Ground-state bootstrap of a star of quartic oscillators

On the whole of ℝ⁴, with ħ = 1, H = ½(p_x² + p_y² + p_z² + p_w²) + V and
  V = 0.25(x⁴ + y⁴ + z⁴ + w⁴) + (x²w² + x²y² + x²z²).
Bound the ground energy E₀ on both sides.

Bounds, including derived ones, are rounded outwards (lower ones down, upper ones up). Widths and growth factors come from the printed numbers, and keep two significant digits.

Expanded, V = 0.25x⁴ + x²y² + x²z² + x²w² + 0.25y⁴ + 0.25z⁴ + 0.25w⁴. The ground state is invariant under w → −w, z → −z, y → −y, x → −x, (z, w) → (w, z) and (y, z) → (z, y). The partial derivatives of V are
  V_x = x³ + 2xy² + 2xz² + 2xw²
  V_y = 2x²y + y³
  V_z = 2x²z + z³
  V_w = 2x²w + w³
Stationarity, ⟨[H, O]⟩ = 0, gives
  O = xp_x: ⟨p_x²⟩ = ⟨x⁴⟩ + 2⟨x²y²⟩ + 2⟨x²z²⟩ + 2⟨x²w²⟩
  O = yp_y: ⟨p_y²⟩ = 2⟨x²y²⟩ + ⟨y⁴⟩
So E₀ = ⟨ε⟩, with ε = 0.75x⁴ + 3x²y² + 3x²z² + 3x²w² + 0.75y⁴ + 0.75z⁴ + 0.75w⁴.

Every state has ⟨O†O⟩ ≥ 0, and the ground state also has ⟨O†[H, O]⟩ ≥ 0, as O cannot lower its energy. For O = ∂_x + W, with a polynomial W, these are ⟨P⟩ ≥ 0 and ⟨N⟩ ≥ 0, where
  P = xV_x + W² − W_x, N = ½V_xx − 2WV_x + 0.5|∇W|², and likewise in the other variables.

From below:
  O = ∂_x + 1.2x: P₁ = x⁴ + 2x²y² + 2x²z² + 2x²w² + 1.44x² − 1.2
  O = ∂_y + 0.9y: P₂ = 2x²y² + y⁴ + 0.81y² − 0.9
  O = ∂_z + 0.9z: P₃ = 2x²z² + z⁴ + 0.81z² − 0.9
  O = ∂_w + 0.9w: P₄ = 2x²w² + w⁴ + 0.81w² − 0.9
  ε − 0.5P₁ − 0.5P₂ − 0.5P₃ − 0.5P₄ = 0.25x⁴ + x²y² + x²z² + x²w² + 0.25y⁴ + 0.25z⁴ + 0.25w⁴ − 0.72x² − 0.405y² − 0.405z² − 0.405w² + 1.95
This equals 1.4 + 0.72x²y² + 0.72x²z² + 0.72x²w² + vᵀGv, where the positive pivots of G's Gaussian elimination show that it is a sum of squares:
  v = (w², z², y², x², 1), G = [0.25, 0, 0, 0.14, −0.2025; 0, 0.25, 0, 0.14, −0.2025; 0, 0, 0.25, 0.14, −0.2025; 0.14, 0.14, 0.14, 0.25, −0.36; −0.2025, −0.2025, −0.2025, −0.36, 0.55], pivots ≈ 0.25, 0.25, 0.25, 0.015, 0.031
Hence E₀ ≥ 1.4.

From above:
  O = ∂_x + 2.6x: N₅ = −5.2x⁴ − 10.4x²y² − 10.4x²z² − 10.4x²w² + 1.5x² + y² + z² + w² + 3.38
  O = ∂_y + 1.9y: N₆ = −7.6x²y² − 3.8y⁴ + x² + 1.5y² + 1.805
  O = ∂_z + 1.9z: N₇ = −7.6x²z² − 3.8z⁴ + x² + 1.5z² + 1.805
  O = ∂_w + 1.9w: N₈ = −7.6x²w² − 3.8w⁴ + x² + 1.5w² + 1.805
  −ε − 0.2N₅ − 0.27N₆ − 0.27N₇ − 0.27N₈ = 0.29x⁴ + 1.132x²y² + 1.132x²z² + 1.132x²w² + 0.276y⁴ + 0.276z⁴ + 0.276w⁴ − 1.11x² − 0.605y² − 0.605z² − 0.605w² − 2.13805
This equals −3.24 + 0.82x²y² + 0.82x²z² + 0.82x²w² + vᵀGv:
  v = (w², z², y², x², 1), G = [0.276, 0, 0, 0.156, −0.3025; 0, 0.276, 0, 0.156, −0.3025; 0, 0, 0.276, 0.156, −0.3025; 0.156, 0.156, 0.156, 0.29, −0.555; −0.3025, −0.3025, −0.3025, −0.555, 1.10195], pivots ≈ 0.28, 0.28, 0.28, 0.025, 0.038
Hence E₀ ≤ 3.24.

Give weight 1 to x, y, z and w and weight 2 to each momentum. Both conditions, for all O up to a total weight, and stationarity, for products of two such O, form a semidefinite program in the moments. Its least and greatest ⟨H⟩ bound E₀, and its duals are checked exactly. The width between the bounds is relative to the zero-point energy, E₀ − min V ≈ 2.10.

constraints | free moments | lower | upper | width | seconds
⟨V⟩ with position moments only | 6 | 0 | none | — | 0.03
weight 2, without ⟨O†[H, O]⟩ ≥ 0 | 6 | 1.45 | none | — | 0.08
weight 2 (19 operators) | 6 | 1.45 | 3.15 | 0.81 | 0.08
weight 3 (55 operators) | 15 | 2.0991 | 2.160 | 0.029 | 0.5
weight 4 (140 operators) | 31 | 2.103960 | 2.10479 | 4.0×10⁻⁴ | 1
weight 5 (316 operators) | 61 | 2.10400698 | 2.1040101 | 1.5×10⁻⁶ | 4
weight 6 (660 operators) | 112 | 2.10400749 | 2.10400752 | 1.4×10⁻⁸ | 26

Trial states give E₀ ≤ 2.122 (Hartree product) and E₀ ≤ 2.10400751 (15 oscillator states a variable). The bootstrap's upper bound passes the first at weight 4.

With constraints left out at weight 4, each bound's distance from the opposite end of the best interval, [2.10400749, 2.10400751], grows by the factor in brackets:

restriction | lower | upper
momenta appear in no product | 2.092 (×250) | 2.89 (×1000)
no product of two momenta | 2.10351 (×10) | 2.10492 (×1.2)
no O above weight 2 mixes variables | 2.080 (×510) | 2.21 (×140)
no O above weight 2 mixes three variables | 2.103951 (×1.2) | 2.1056 (×2.0)
⟨O†[H, O]⟩ ≥ 0 only to weight 3, stationarity kept | 2.0991 (×100) | 2.160 (×72)

The same constraints bound other means. The further columns are uncertified.

mean of | certified at weight 4 | a loose optimum at weight 2, without ⟨O†[H, O]⟩ ≥ 0 | Hartree product state
x² | [0.29121, 0.29209] | 0.4240 | 0.28
y² | [0.39461, 0.39542] | 0.56 | 0.39
x²y² | [0.10394, 0.10431] | 0 within 10⁻⁴ | 0.11
z²w² | [0.1567, 0.1580] | 0.45 | 0.15
x⁴ | [0.2491, 0.2508] | 0.5896 | 0.23
p_x² | [0.8741, 0.8753] | 0.59 | 0.89

The loose optimum has ⟨x⁴⟩/⟨x²⟩² = 3.28, while the true ratio is in [2.919, 2.958]. O = y − 0.06x²y − 0.04y³ + 0.01yz² + 0.01yw² has zero mean, ⟨O[H, O]⟩ ≤ 0.4478 and ⟨O²⟩ ≥ 0.3552, so E₁ − E₀ ≤ 1.261 (diagonalization gives 1.257). The variance of x is at least 0.291, so the dipole sum rule makes its polarizability at least 4 × 0.291² ≥ 0.338.